Certified bond orders and charges of an eight-site piece of the triangular lattice in the Hubbard model

The sites, with one orbital each, lie on a triangular grid:

   1   2
 3   4   5   6
       7   8

The 13 nearest-neighbour bonds are 1–2, 3–4–5–6, 7–8, 1–3, 1–4, 2–4, 2–5, 4–7, 5–7, 5–8 and 6–8. The Hamiltonian is H = −t Σ hᵢⱼ + U Σ nᵢ↑nᵢ↓, where hᵢⱼ = Σσ (c†ᵢσ cⱼσ + h.c.) hops along a bond. Here t = −1 and U = 8, so energies are in units of |t|.

Consider the lowest state of this finite lattice model with eight electrons and total spin S = Sᶻ = 0, or the equal mixture if there are several. We bound its expectation values of 12 local operators X, such as h₁₄, n₂, n₁↑n₁↓ and S₁·S₃. A bond's order is ⟨hᵢⱼ⟩/2.

Bounds are rounded outwards (lower ones down, upper ones up, after a tiny safety margin that can shift even round values). Ratios and percentages come from the printed numbers.

The one-electron levels are −1.931, −1.827, −1.338, −0.800, 0.182, 0.209, 1.956 and 3.549, so eight free electrons close a shell below a gap of 0.982. Site by site, the frontier orbitals are (0.54, 0.16, −0.26, −0.34, −0.34, −0.26, 0.16, 0.54) at −0.800 and (0.26, −0.34, 0.54, −0.16, −0.16, 0.54, −0.34, 0.26) at 0.182. A Lanczos vector of spin 0 over 4900 determinants shows that the lowest singlet has ⟨H⟩ ≤ −3.1374, against −2.4506 for the best determinant found, a correlation energy of 0.6868. So that singlet's ⟨X⟩ lies between the least and greatest values over all moments that obey its ceiling on ⟨H⟩, make ⟨A†B⟩ a positive semidefinite matrix, and have ⟨A†Z⟩ = 0 for Z = Σnᵢ − 8 and the total Sᶻ and S⁺. They are also invariant under spin rotations and the symmetry (1↔8, 2↔7, 3↔6, 4↔5). A and B run over 1, cᵢσ, nᵢ, nᵢ↑nᵢ↓, cᵢ↑cᵢ↓ and the spins Sᵢ and the families below, together with adjoints, spin-rotated images and i ↔ j.

level | added | moments | ⟨H⟩ ≥ | room under the ceiling | room/correlation energy | seconds for all X
1 | nᵢ↓cᵢ↑ on the 8 sites | 160 | −4.8608 | 1.7234 | 251% | 0.9
2 | Sᶻᵢcⱼ↑ + S⁻ᵢcⱼ↓ on the 13 bonds | 443 | −3.5521 | 0.4147 | 60% | 4.2
3 | Sᶻᵢcₖ↑ + S⁻ᵢcₖ↓ on the 11 pairs i, k two bonds apart; nᵢcⱼ↑ on the 13 bonds; c†c and cc on all 28 pairs (the D, Q and G conditions) | 1743 | −3.3644 | 0.2270 | 33% | 120
4 | stationarity conditions, ⟨[H, A†B]⟩ = 0, true of any eigenstate, for A and B of the form cᵢ↑ or nᵢ↓cᵢ↑ | 1755 | −3.3574 | 0.2200 | 32% | 120

Each end of each interval on ⟨X⟩ has its own verified certificate.

X | free electrons | level 1 | level 2 | level 3 | level 4 | symmetry-averaged trial state
h₁₂ | −0.790 | [−1.55, 0.49] | [−1.19, −0.12] | [−1.037, −0.206] | [−0.852, −0.258] | −0.576
h₁₃ | −1.370 | [−1.62, 0.44] | [−1.22, −0.01] | [−1.090, −0.118] | [−0.899, −0.161] | −0.639
h₁₄ | −0.853 | [−1.47, 0.45] | [−0.92, 0.09] | [−0.724, 0.029] | [−0.651, −0.009] | −0.087
h₂₄ | −0.738 | [−1.47, 0.47] | [−0.99, 0.08] | [−0.801, 0.004] | [−0.695, −0.036] | −0.377
h₂₅ | −1.074 | [−1.51, 0.45] | [−1.21, 0.02] | [−1.082, −0.173] | [−0.915, −0.210] | −0.622
h₁₄ − h₁₃ | 0.517 | [−1.40, 1.57] | [−0.62, 1.08] | [−0.388, 0.936] | [−0.314, 0.758] | 0.552
n₂ | 0.758 | [0.76, 1.25] | [0.88, 1.12] | [0.920, 1.085] | [0.965, 1.037] | 1.013
n₄ | 1.242 | [0.76, 1.28] | [0.87, 1.13] | [0.911, 1.081] | [0.961, 1.034] | 0.982
n₁↑n₁↓ | 0.377 | [−0.01, 0.29] | [0.001, 0.145] | [0.006, 0.111] | [0.023, 0.080] | 0.035
n₂↑n₂↓ | 0.144 | [−0.01, 0.27] | [0.002, 0.145] | [0.009, 0.116] | [0.023, 0.085] | 0.053
S₁·S₃ | −0.176 | [−0.75, 0.75] | [−0.70, 0.21] | [−0.678, 0.086] | [−0.668, 0.079] | −0.459
S₁·S₄ | −0.068 | [−0.74, 0.74] | [−0.52, 0.23] | [−0.362, 0.218] | [−0.348, 0.213] | 0.170

Level 1 proves that the interaction lowers ⟨n₁↑n₁↓⟩. No level proves that ⟨h₁₄⟩ > ⟨h₁₃⟩ or that the interaction lowers ⟨S₁·S₃⟩, as in the trial state. Subtracting level 4's intervals of h₁₄ and h₁₃ would give [−0.490, 0.890], 1.29 times as wide as bounding the difference itself. Stationarity narrows the intervals by 2% for S₁·S₃ up to 57% for n₄.

A worse trial state raises the ceiling. At level 3 the interval for h₁₃ then grows like this:

ceiling raised by | room | interval | width/√room
0 | 0.2270 | [−1.090, −0.118] | 2.0
0.2 | 0.4270 | [−1.244, 0.029] | 1.9
0.7 | 0.9270 | [−1.477, 0.230] | 1.8
3 | 3.2270 | [−1.896, 0.863] | 1.5

From the first row to the third, the width goes as the room to the power 0.40.